Bounds on the strength of the ¹A₁ → ¹B₂ line of the triaminocyclopropenyl cation

The triaminocyclopropenyl cation, C₃H₆N₃⁺, is the planar ring C(NH₂)–C(NH₂)–C(NH₂), numbered 1 to 3 in that order, with N4 on C1, N5 on C2 and N6 on C3. The ring atoms lie on a circle in the yz plane, with z pointing from its centre to C1 and numbers increasing from +z towards +y, and outside bonds are radial (120° angles within substituents). Its bonds, and their symmetric copies, are C1–C2 = 1.39, C1–N4 = 1.33 and N–H = 1.01 Å. Ĥ is the Coulomb Hamiltonian of 8 π electrons (36 more are frozen) in 6 orbitals: π₁² π₂² π₃² π₄² of Hartree–Fock (RHF) in cc-pVDZ, and the 2 virtual π combinations closest to the STO-3G space. Its rounded integrals define a finite-basis problem, not the continuum one. Energies are in mEh, with totals counted from E(RHF) = −280.214 Eh. The Fock levels are π₁ −786, π₂ −662, π₃ −662, π₄ −499, π₅ 117 and π₆ 117. Percentages are uncertified weights of vectors in excitations i → a of the RHF determinant (only the largest are listed). The active orbitals are then relaxed to minimize the mean energy of the two states below (CASSCF), and keep their names.

ψ₀ is the lowest of 57 ¹A₁ states and ψ₁ the lowest of 48 ¹B₂ states (in C₂v), ω above it. In the full point group, either may be one component of a degenerate level. Bound T = |⟨ψ₁|Σy|ψ₀⟩|, with the sum over electrons, in bohr, and this component's oscillator strength f = ⅔ωT² (ω in Eh), given sharp floors under the next level of each symmetry. The trial pairs φ₀, φ₁ start from the determinant with RHF's occupations and its best combination of single excitations (rank 0/1), and are improved by the Ritz method in their Krylov spaces. Bounds are rounded outwards. Widths are taken from the printed bounds; other table entries, intermediate steps and diagnostics use unrounded values.

As an exception, the bounds on f come from the printed ones on T and ω. The sines s₀ and s₁ and the margin e are rounded up, and the percentage after “at least” down.

ψ₁ is 87% π₄ → π₅ and 5.1% π₄² → π₅ π₆. The second levels, rounded down and proved by untimed Cholesky factorizations, are β = 316 for ¹A₁ (85% π₄ → π₆) and 396 for ¹B₂ (83% π₃ → π₅). Filling the highest eigenvalues of y in these orbitals, 3.54, 1.33, 0 and 0, with 8 electrons gives ‖Σy‖ ≤ 9.8.

A trial state with mean energy E and spread σ is within an angle tan θ ≤ σ/(β − E) of its target; call the resulting sines s₀ and s₁. Let t = |⟨φ₁|Σy|φ₀⟩|, and let Δ_j = √(‖Σy φ_j‖² − t²) be the size of whatever else the operator makes of φ_j. Splitting each ψ along and across its φ, Cauchy–Schwarz puts T within e = s₁Δ₀ + s₀Δ₁ + s₀s₁‖Σy‖ of t cos θ₀ cos θ₁.

At Krylov 4, tan θ₀ ≤ 9.155/(316 + 25.48) and tan θ₁ ≤ 32.53/(396 − 282.19), so s₀ = 0.0268 and s₁ = 0.275. There t = 2.097, Δ₀ = 0.871 (39% π₃ → π₅ and 34% π₂ → π₆) and Δ₁ = 2.72 (38% π₂ → π₅ and 30% π₄² → π₅²). So e = 0.275×0.871 + 0.0268×2.72 + 0.0268×0.275×9.8 ≈ 0.385, and T lies between 0.9612×2.097 − e and 2.097 + e, in [1.63, 2.49]. Temple's corrections σ²/(β − E) are 0.245 and 9.30, which put ω in [298.3, 308.0] about E₁ − E₀ = 307.67.
trial pair | dimensions | ms | t | Δ₀ | Δ₁ | s₀ | s₁ | T | ω | f
rank 0/1 | 1/4 | 0.4 | 2.238 | 0.808 | 3.23 | 0.459 | 0.976 | [0, 8.9] | [−598, 431] | ≤ 23
Krylov 2 | 2/2 | 0.3 | 2.134 | 0.796 | 2.91 | 0.129 | 0.684 | [0, 4.0] | [228, 324] | [0, 3.5]
Krylov 4 | 4/4 | 0.7 | 2.097 | 0.871 | 2.72 | 0.0268 | 0.275 | [1.63, 2.49] | [298.3, 308.0] | [0.52, 1.28]
Krylov 6 | 6/6 | 1 | 2.086 | 0.914 | 2.71 | 0.00595 | 0.0710 | [1.99, 2.18] | [305.97, 306.57] | [0.80, 0.98]
Krylov 8 | 8/8 | 2 | 2.070 | 0.952 | 2.72 | 0.000734 | 0.0352 | [2.033, 2.107] | [306.27, 306.42] | [0.843, 0.907]
Krylov 12 | 12/12 | 2 | 2.060 | 0.975 | 2.70 | 3.37×10⁻⁵ | 0.00436 | [2.0559, 2.0647] | [306.377, 306.380] | [0.8633, 0.8708]
Krylov 16 | 16/16 | 3 | 2.060 | 0.976 | 2.70 | 5.37×10⁻⁷ | 0.000751 | [2.0591, 2.0607] | [306.379, 306.380] | [0.8660, 0.8674]

At Krylov 12, 98% of e comes from the upper state's angle alone; the upper state is 115 below its β, and the lower one 342. At Krylov 16, where one trial state is all but exact, T's interval, of first order in the errors, is 0.078% of its middle wide, while ω's, of second order, is 0.00033%. This space has no diffuse or outer correlating orbitals, so the real line can lie far from the model's. The starting pair gives f = 1.16, at least 33% too high.